Model of an ion on its first red and second blue sidebands: fifth level of a sector

A doublet (σz = ±1, σ₊ = σ₋† = |↑⟩⟨↓|) couples to an untruncated oscillator a. In units of a's quantum,
H = a†a + 0.1σz + 1.5(aσ₊ + a†σ₋) + 0.4(a†²σ₊ + a²σ₋).
Enclose the fifth-lowest eigenvalue E among the states that H connects to |0,↓⟩ (no quanta).

Bounds are rounded outwards (lower ones down, upper ones up). Gaps come from the printed numbers.

aσ₊ annihilates |0,↓⟩, and a†²σ₊ and a†σ₋ alternately generate |0,↓⟩, |2,↑⟩, |3,↓⟩, |5,↑⟩, |6,↓⟩, …. In this chain d(n) = ⟨n|H|n⟩ and β(n) = ⟨n−1|H|n⟩², counting sites from 0.
|3j,↓⟩: d(2j) = 3j − 0.1, β(2j) = 2.25(3j).
|3j+2,↑⟩: d(2j+1) = (3j+2) + 0.1 = 3j + 2.1, β(2j+1) = 0.16(3j+2)(3j+1).
Thus d = −0.1, 2.1, 2.9, 5.1, 5.9, 8.1, 8.9, 11.1, … and β = 0, 0.32, 6.75, 3.2, 13.5, 8.96, 20.25, 17.6, ….

For any weight q > 0, a link can lower the energy by at most qψ(n)² + (β/q)ψ(n−1)², by a completed square. So H ≥ diag R, with R(n) = d(n) − q(n) − β(n+1)/q(n+1) and q(0) = 0. For the tail, q(2j) = 0.4(3j) and q(2j+1) = 0.5(3j+2) give
R(2j) = 3j − 0.1 − 0.4(3j) − 0.32(3j+1) = 0.84j − 0.42,
R(2j+1) = 3j + 2.1 − 0.5(3j+2) − 5.625 = 1.5j − 4.525.
Beyond site 19, R(n) ≥ R(20) = 7.98 ≥ x = 4.074, so there the pivots of H − x, eliminated inwards by p(n) = d(n) − x − β(n+1)/p(n+1), are at least q(n). From q(20) = 12, rounding down:
p(19): 25.026 − 67.5/12 → 19.401
p(18): 22.826 − 129.92/19.401 → 16.129
p(17): 22.026 − 60.75/16.129 → 18.259
p(16): 19.826 − 104/18.259 → 14.13
p(15): 19.026 − 54/14.13 → 15.204
p(14): 16.826 − 80.96/15.204 → 11.501
p(13): 16.026 − 47.25/11.501 → 11.917
p(12): 13.826 − 60.8/11.917 → 8.724
p(11): 13.026 − 40.5/8.724 → 8.383
p(10): 10.826 − 43.52/8.383 → 5.634
p(9): 10.026 − 33.75/5.634 → 4.035
p(8): 7.826 − 29.12/4.035 → 0.609
p(7): 7.026 − 27/0.609 → −37.309
p(6): 4.826 + 17.6/37.309 → 5.297
p(5): 4.026 − 20.25/5.297 → 0.203
p(4): 1.826 − 8.96/0.203 → −42.312
p(3): 1.026 + 13.5/42.312 → 1.345
p(2): −1.174 − 3.2/1.345 → −3.554
p(1): −1.974 + 6.75/3.554 → −0.075
p(0): −4.174 + 0.32/0.075 → 0.092
With four negative pivots, Sylvester's law of inertia allows at most four levels below x, so E ≥ 4.074.

Cutting the chain after site 19 can only raise each level (Ritz). At x = 4.076, rounding up:
p(19): 25.024 → 25.024
p(18): 22.824 − 129.92/25.024 → 17.633
p(17): 22.024 − 60.75/17.633 → 18.579
p(16): 19.824 − 104/18.579 → 14.227
p(15): 19.024 − 54/14.227 → 15.229
p(14): 16.824 − 80.96/15.229 → 11.508
p(13): 16.024 − 47.25/11.508 → 11.919
p(12): 13.824 − 60.8/11.919 → 8.723
p(11): 13.024 − 40.5/8.723 → 8.382
p(10): 10.824 − 43.52/8.382 → 5.632
p(9): 10.024 − 33.75/5.632 → 4.032
p(8): 7.824 − 29.12/4.032 → 0.602
p(7): 7.024 − 27/0.602 → −37.826
p(6): 4.824 + 17.6/37.826 → 5.29
p(5): 4.024 − 20.25/5.29 → 0.197
p(4): 1.824 − 8.96/0.197 → −43.658
p(3): 1.024 + 13.5/43.658 → 1.334
p(2): −1.176 − 3.2/1.334 → −3.574
p(1): −1.976 + 6.75/3.574 → −0.087
p(0): −4.176 + 0.32/0.087 → −0.497
Five are negative, so E < 4.076.

Likewise, with more digits and enough sites to converge, for levels 1 to 6:
level | uncoupled | lower | upper
1 | −0.1 | −0.8062 | −0.8061
2 | 2.1 | −0.0099 | −0.0098
3 | 2.9 | 0.8933 | 0.8934
4 | 5.1 | 2.4468 | 2.4469
5 | 5.9 | 4.0745 | 4.0746
6 | 8.1 | 5.1890 | 5.1891
Levels 1 and 2 stay at least 0.796 apart.

Levels 4 to 6 have the mean spacing D ≈ 1.37. Each row is a separate certificate, whose pivots keep more digits than the worked ones.
last site kept | lower (pivots) | upper (chain cut there) | gap/D | time
4 | −1.6 (tail) | 9.5 | 8.1 | 4 ms
7 | 1.47 (tail) | 5.28 | 2.8 | 4 ms
10 | 2.97 (tail) | 4.59 | 1.2 | 4 ms
15 | 4.068 | 4.083 | 0.011 | 4 ms
19 | 4.074542 | 4.074617 | 5.5e-5 | 6 ms
24 | 4.074577172 | 4.074577211 | 2.8e-8 | 6 ms
(tail): set by the least R further out.

The uncertified eigenvector's largest weights are 16% on |15,↓⟩, 15% on |14,↑⟩ and 13% on |8,↑⟩, with ⟨a†a⟩ ≈ 11.3 and ⟨σz⟩ ≈ 0.119.